Weighted Anderson clusters for the spin-½ Heisenberg two-leg ladder

Each cell n ∈ ℤ has spins aₙ and bₙ of length ½ (ħ = 1), and

H = Σₙ [aₙ·aₙ₊₁ + bₙ·bₙ₊₁ + aₙ·bₙ].

Bound the ground-state energy per cell, e, by sharing each coupling among its copies in a finite cluster, equally and then optimally.

Gaps and percentage ranges come from the printed, rounded bounds, and the ranges are rounded outwards (lower ends down, upper ends up).

If the translates of K add up to H, then e is at least K's lowest level. All bounds are verified and rounded outwards. On the consecutive sites a₁, b₁, a₂, b₂ (written a₁…b₂), equal shares give

K = a₁·a₂ + b₁·b₂ + (1/2) (a₁·b₁ + a₂·b₂).

For total spin 0, with a₁ + b₁ of length 0 or 1, the matrix is [[−3/4, −√3/2], [−√3/2, −3/4]]. The sectors of K begin at −(3 + 2√3)/4 ≈ −1.61603 for total spin 0 (2 multiplets), −0.75 for 1 (3) and 0.75 for 2 (1). So e ≥ −1.617.

On a₁…b₃, equal shares give

K = (1/2) (a₁·a₂ + a₂·a₃ + b₁·b₂ + b₂·b₃) + (1/3) (a₁·b₁ + a₂·b₂ + a₃·b₃).

The sectors of K begin at −1.3301 for total spin 0 (5 multiplets), −1.038 for 1 (9), −1/3 for 2 (5) and 0.75 for 3 (1). The lowest is a root of 576λ³ + 816λ² + 28λ − 51. So e ≥ −1.331.

The lowest multiplet has ⟨a₁·b₁⟩ = −0.49, ⟨a₂·b₂⟩ = −0.29 and ⟨a₃·b₃⟩ = −0.49. To first order, moving part of a positive coupling to a copy with a higher mean raises the level. Optimizing and rounding gives

K = 0.5 a₁·a₂ + 0.5 a₂·a₃ + 0.5 b₁·b₂ + 0.5 b₂·b₃ + a₂·b₂.

The sectors of K begin at −1.25 for total spin 0, −1.175 for 1, −0.843 for 2 and 0.75 for 3. So e ≥ −1.25.

Matrix-product states of bond dimension χ give e ≤ −0.979 (χ = 2), −1.127 (χ = 4), −1.1546 (χ = 8) and −1.1560 (χ = 16 to 48). For 13 of the 22 clusters tried, picked by their results, the table has the lower bound with equal shares, that level's total spin, and the bound with optimized shares. A gap is the distance to −1.1560 as a fraction of |e| ≈ 1.1560.

cluster | spins | states | equal shares | total spin | gap | optimized | gap | time
a₁…b₂ | 4 | 16 | −1.617 | 0 | 40% | −1.617 | 40% | 0.01 s
a₁…a₃ | 5 | 32 | −1.390 | ½ | 20% | −1.385 | 20% | 0.01 s
b₁…a₄ | 6 | 64 | −1.226 | 1 | 6.1% | −1.225 | 6.0% | 0.02 s
a₁…a₄ | 7 | 128 | −1.258 | ½ | 8.8% | −1.215 | 5.1% | 0.05 s
a₁…b₄ | 8 | 256 | −1.282 | 0 | 11% | −1.206 | 4.3% | 0.1 s
a₁…a₅ | 9 | 512 | −1.230 | ½ | 6.4% | −1.188 | 2.8% | 0.1 s
b₁…a₆ | 10 | 1024 | −1.192 | 1 | 3.1% | −1.175 | 1.6% | 0.2 s
a₁…a₆ | 11 | 2048 | −1.212 | ½ | 4.8% | −1.172 | 1.4% | 0.5 s
b₁…b₆ | 11 | 2048 | −1.212 | ½ | 4.8% | −1.172 | 1.4% | 0.5 s
a₁…b₆ | 12 | 4096 | −1.230 | 0 | 6.4% | −1.170 | 1.2% | 1 s
a₁…a₇ | 13 | 8192 | −1.202 | ½ | 4.0% | −1.1655 | 0.82% | 2 s
a₁…b₇ | 14 | 16384 | −1.218 | 0 | 5.4% | −1.1636 | 0.66% | 12 s
b₁…a₈ | 14 | 16384 | −1.179 | 1 | 2.0% | −1.16291 | 0.60% | 7 s

So −1.16291 ≤ e ≤ −1.1560. The lower bound comes from the row b₁…a₈, by a separate certificate that is not printed. Optimized, b₁…a₆ already beats the −1.179 of 14 spins with equal shares. On b₁…b₆ optimizing gains 0.040. With the rest kept equal, reweighting aₙ·aₙ₊₁ alone recovers 12% of the unrounded gain; bₙ·bₙ₊₁ alone, 10%; aₙ·bₙ alone, 38% (separate gains need not add up).

On b₁…a₈, the rounded shares below, listed from left to right, prove e ≥ −1.1634. This cluster's −1.16291 in the table above uses the shares before rounding. At the optimum, some state of the lowest level gives all copies of a term one mean. The means are uncertified.

term | copies' means at equal shares | new shares | common mean at the optimum | trial state
aₙ·aₙ₊₁ | −0.43, −0.33, −0.36, −0.36, −0.33, −0.46 | 0.09, 0.21, 0.28, 0.24, 0.14, 0.04 | −0.360 | −0.350
bₙ·bₙ₊₁ | −0.46, −0.33, −0.36, −0.36, −0.33, −0.43 | 0.04, 0.14, 0.24, 0.28, 0.21, 0.09 | −0.360 | −0.350
aₙ·bₙ | −0.41, −0.42, −0.44, −0.44, −0.42, −0.41 | 0.03, 0.18, 0.29, 0.29, 0.18, 0.03 | −0.442 | −0.456

The classical energy is −0.75, so fluctuations deepen it by 54.1 to 55.1%. Linear spin-wave theory gives −1.1055, above [−1.16291, −1.1560].

With coupling J on aₙ·bₙ, the cluster a₁…b₃ has these rounded best shares. The upper bounds use χ ≤ 16.

J | equal-share bound | shares of aₙ·aₙ₊₁ | bₙ·bₙ₊₁ | aₙ·bₙ | e ≥ | e ≤
0.25 | −1.067 | 0.5, 0.5 | 0.5, 0.5 | −0.05, 0.35, −0.05 | −1.017 | −0.909
0.5 | −1.144 | 0.5, 0.5 | 0.5, 0.5 | −0.1, 0.7, −0.1 | −1.069 | −0.968
1.5 | −1.565 | 0.5, 0.5 | 0.5, 0.5 | 0, 1.5, 0 | −1.492 | −1.414
2 | −1.842 | 0.5, 0.5 | 0.5, 0.5 | 0.1, 1.8, 0.1 | −1.768 | −1.718